A lower bound worked in full for H₂CAsH with its H1–C–As–H3 dihedral at 110°, (4e, 3o)

The model geometry is planar Cs, with these bond lengths in Å: C–As 1.78; C–H1 1.09; C–H2 1.09; As–H3 1.53. Angles: H1–C–As 120°, H2–C–As 125°, H3–As–C 96°. Dihedral: H1–C–As–H3 180°. From there the two halves turn rigidly about C–As, until the dihedral H1–C–As–H3 is 110°. H is the Coulomb Hamiltonian of 4 electrons in the 3 natural orbitals of a singlet CASSCF/cc-pVDZ solution, with 19 inner orbitals kept full.

Orbitals (main atomic weights):
1: mixed; As 4s 39%, As 4p 33%
2: π(C–As); As 4p 51%, C 2p 46%
3: π*(C–As); C 2p 49%, As 4p 46%

With E_pq = Σ_σ a†_pσ a_qσ, and leaving out the constant energy of the nuclei and inner orbitals, H = Σ h_pq E_pq + ½ Σ (pq|rs)(E_pq E_rs − δ_qr E_ps). The integrals below, rounded to whole millihartrees (mEh), define this finite model, whose lower bounds say nothing about the continuum. Those not related to them by permutation symmetry are zero.
h₁₁ = −1604, h₂₂ = −1259, h₃₃ = −1186, h₁₂ = −21, h₁₃ = −2, h₂₃ = 7
(11|11) = 384, (22|22) = 355, (33|33) = 362, (11|22) = 323, (11|33) = 330, (22|33) = 354
(12|12) = 34, (13|13) = 45, (23|23) = 107
(11|12) = −5, (11|13) = 3, (11|23) = 16, (12|13) = 8, (12|22) = 4, (12|23) = −1, (12|33) = 8, (13|22) = −1, (13|23) = 11, (13|33) = 5, (22|23) = −34, (23|33) = −38

Enclose its lowest singlet energy E by a trial state and a certificate short enough to check.

Energy bounds are rounded outwards (lower ones down, upper ones up), and floors on eigenvalues are rounded down. Gaps come from the printed energies.

The determinant Φ with occupations |220⟩ has E₀ = 2h₁₁ + 2h₂₂ + (11|11) + (22|22) + 4(11|22) − 2(12|12) = −3763. These orthogonal functions have its spin:
E₃₂²Φ/2, with coupling to Φ (23|23) = 107, lies −2h₂₂ + 2h₃₃ − (22|22) + (33|33) − 4(11|22) + 4(11|33) + 2(12|12) − 2(13|13) = 159 above it
On Φ and these, H − E₀ has the lower triangle [0; 107, 159]. The coefficients 1, −0.5 give E ≤ −3763 − 67.25/1.25 ≤ −3816.80. Full CI, which is numerically exact, gives E ≤ −3817.549, so the correlation energy E₀ − E is 54.549 mEh.

On 4 electrons, H is a sum over pairs of K = (h + h′)/3 + v, where h and h′ act on the pair's two electrons and v is their repulsion. A singlet has on average 3 singlet and 3 triplet pairs. Each costs at least K's lowest eigenvalue for its spin (the D condition). The normalized pair 11 has 2×(−1604)/3 + 384 = −685.3, and 12 has (−1604 − 1259)/3 + 323 ± 34. Here are K's blocks, as rounded lower triangles, each with a floor on its eigenvalues that was proved by exact elimination.
Singlet 11, 12, 13, 22, 23, 33: [−685.3; −17.0, −597.3; 3.3, 26.3, −555.0; 34.0, −4.2, −1.4, −484.3; 11.3, −2.7, 12.0, −44.8, −354.0; 45.0, 15.6, 6.1, 107.0, −50.4, −428.7] ≥ −699.6
Triplet 12, 13, 23: [−665.3; 10.3, −645.0; 0.7, −10.0, −568.0] ≥ −669.9
So E ≥ −3×699.6 − 3×669.9 = −4108.5, a gap of 533% of the correlation energy.

Holes give the Q condition. The full shell has the Fock elements F₁₁ = −1604 + 384 + 2×323 − 34 + 2×330 − 45 = 7, F₂₂ = −1259 + 355 + 2×323 − 34 + 2×354 − 107 = 309, F₃₃ = −1186 + 362 + 2×330 − 45 + 2×354 − 107 = 392, F₁₂ = −17, F₁₃ = 5 and F₂₃ = −41, and the energy tr(h + F) = −3341. Its 2 holes have −F for h and the same repulsion, and form one singlet pair.
Singlet 11, 12, 13, 22, 23, 33: [370.00; 16.97, 41.00; −2.83, 65.00, −24.00; 34.00, 29.70, −1.41, −263.00; 11.31, −7.00, 36.00, 9.90, −240.00; 45.00, 15.56, 0, 107.00, 4.24, −422.00] ≥ −476.55
So E ≥ −3341 − 476.55 = −3817.55, which is exact but for rounding, since any state of one pair is allowed.